Local energies for Rydberg atoms with blockade on a graph of five sites and seven bonds

The bonds ⟨ij⟩ are 1–2, 1–3, 2–3, 2–4, 2–5, 3–4, 3–5. Each atom is 0 or 1 (excited, at energy δ), and bonded atoms are never both excited. Each allowed flip has amplitude −g. Enclose the lowest eigenvalue E₀ for
  (a) g = 1 on sites 2, 3 and 2 elsewhere; δ = −4 on sites 2, 3 and −3 elsewhere
  (b) g = 2; δ = −1
  (c) g = 1; δ = −1

Bounds are rounded outwards (lower ones down, upper ones up). Percentages come from the rounded numbers as printed.

(a) No off-diagonal element is positive, so by Perron–Frobenius some ground state is nonnegative and has every symmetry. Up to the site permutations (1 4 5), (1 4) and (2 3), the amplitudes (with their weights) are ψ₁ on 00000 (1), ψ₂ on 10000 (3), ψ₃ on 01000 (2), ψ₄ on 10010 (3), ψ₅ on 10011 (1). The weight w counts the configurations that share an amplitude. H is symmetric for the squared norm Σ wψ², and ⟨H⟩ = Σ wψ(Hψ)/Σ wψ². On the amplitudes, H acts as
  (Hψ)₁ = −6ψ₂ − 2ψ₃
  (Hψ)₂ = −2ψ₁ − 3ψ₂ − 4ψ₄
  (Hψ)₃ = −ψ₁ − 4ψ₃
  (Hψ)₄ = −4ψ₂ − 6ψ₄ − 2ψ₅
  (Hψ)₅ = −6ψ₄ − 9ψ₅
The row sums are −8, −9, −5, −12, −15, so E₀ ≥ −15 (Gershgorin).

For any positive ψ, the lowest level is a weighted average of the entry-by-entry ratios Hψ/ψ, as the overlap of ψ with that nonnegative ground state shows. So the least ratio is a lower bound (Barta), while ⟨H⟩ is an upper bound. ψ = (2, 2, 1, 3, 5) gives Hψ = (−14, −22, −6, −36, −63), with ratios −7, −11, −6, −12, −12.6. The least gives E₀ ≥ −63/5 = −12.6, and ⟨H⟩ = (−28 − 132 − 12 − 324 − 315)/(4 + 12 + 2 + 27 + 25) = −811/70 ≤ −11.5857.

ψ = (3, 5, 1, 9, 17) gives Hψ = (−32, −57, −7, −108, −207), with ratios of about −10.67, −11.4, −7, −12, −12.18. The least gives E₀ ≥ −207/17 ≥ −12.1765, and ⟨H⟩ = (−96 − 855 − 14 − 2916 − 3519)/(9 + 75 + 2 + 243 + 289) = −3700/309 ≤ −11.9741.

ψ = (12, 23, 2, 45, 89) gives Hψ = (−142, −273, −20, −540, −1071), with ratios of about −11.83, −11.87, −10, −12, −12.03. The least gives E₀ ≥ −1071/89 ≥ −12.0338, and ⟨H⟩ = (−1704 − 18837 − 80 − 72900 − 95319)/(144 + 1587 + 8 + 6075 + 7921) ≤ −12.0012.

Hence −12.0338 ≤ E₀ ≤ −12.0012, a gap of 1.1% of the trial energy's depth below the best unsymmetrized configuration (at −9). Numerically (uncertified) E₀ ≈ −12.0020, so the lower bound has 98% of the slack.

(b) Now
  (Hψ)₁ = −6ψ₂ − 4ψ₃
  (Hψ)₂ = −2ψ₁ − ψ₂ − 4ψ₄
  (Hψ)₃ = −2ψ₁ − ψ₃
  (Hψ)₄ = −4ψ₂ − 2ψ₄ − 2ψ₅
  (Hψ)₅ = −6ψ₄ − 3ψ₅
The row sums are −10, −7, −3, −8, −9, so E₀ ≥ −10.

ψ = (4, 4, 2, 5, 6) gives Hψ = (−32, −32, −10, −38, −48), with ratios −8, −8, −5, −7.6, −8. The least gives E₀ ≥ −8, and ⟨H⟩ = (−128 − 384 − 40 − 570 − 288)/(16 + 48 + 8 + 75 + 36) = −470/61 ≤ −7.7049.

ψ = (10, 10, 3, 12, 15) gives Hψ = (−72, −78, −23, −94, −117), with ratios of about −7.2, −7.8, −7.67, −7.83, −7.8. The least gives E₀ ≥ −47/6 ≥ −7.8334, and ⟨H⟩ = (−720 − 2340 − 138 − 3384 − 1755)/(100 + 300 + 18 + 432 + 225) = −8337/1075 ≤ −7.7553.

ψ = (43, 47, 13, 58, 73) gives Hψ = (−334, −365, −99, −450, −567), with ratios of about −7.77, −7.77, −7.62, −7.76, −7.77. The least gives E₀ ≥ −334/43 ≥ −7.7675, and ⟨H⟩ = (−14362 − 51465 − 2574 − 78300 − 41391)/(1849 + 6627 + 338 + 10092 + 5329) ≤ −7.7611.

Hence −7.7675 ≤ E₀ ≤ −7.7611, a gap of 0.13% of the trial energy's depth below the best unsymmetrized configuration (at −3). Numerically E₀ ≈ −7.76122, so the lower bound has 98% of the slack.

(c) Now
  (Hψ)₁ = −3ψ₂ − 2ψ₃
  (Hψ)₂ = −ψ₁ − ψ₂ − 2ψ₄
  (Hψ)₃ = −ψ₁ − ψ₃
  (Hψ)₄ = −2ψ₂ − 2ψ₄ − ψ₅
  (Hψ)₅ = −3ψ₄ − 3ψ₅
The row sums are −5, −4, −2, −5, −6, so E₀ ≥ −6.

ψ = (2, 2, 1, 3, 5) gives Hψ = (−8, −10, −3, −15, −24), with ratios −4, −5, −3, −5, −4.8. The least gives E₀ ≥ −5, and ⟨H⟩ = (−16 − 60 − 6 − 135 − 120)/(4 + 12 + 2 + 27 + 25) = −337/70 ≤ −4.8142.

ψ = (6, 8, 2, 12, 19) gives Hψ = (−28, −38, −8, −59, −93), with ratios of about −4.67, −4.75, −4, −4.92, −4.89. The least gives E₀ ≥ −59/12 ≥ −4.9167, and ⟨H⟩ = (−168 − 912 − 32 − 2124 − 1767)/(36 + 192 + 8 + 432 + 361) = −5003/1029 ≤ −4.8620.

ψ = (17, 24, 5, 38, 61) gives Hψ = (−82, −117, −22, −185, −297), with ratios of about −4.82, −4.875, −4.4, −4.87, −4.87. The least gives E₀ ≥ −39/8 = −4.875, and ⟨H⟩ = (−1394 − 8424 − 220 − 21090 − 18117)/(289 + 1728 + 50 + 4332 + 3721) = −9849/2024 ≤ −4.8661.

Hence −4.875 ≤ E₀ ≤ −4.8661, a gap of 0.48% of the trial energy's depth below the best unsymmetrized configuration (at −3). Numerically E₀ ≈ −4.86648, so the lower bound has 96% of the slack.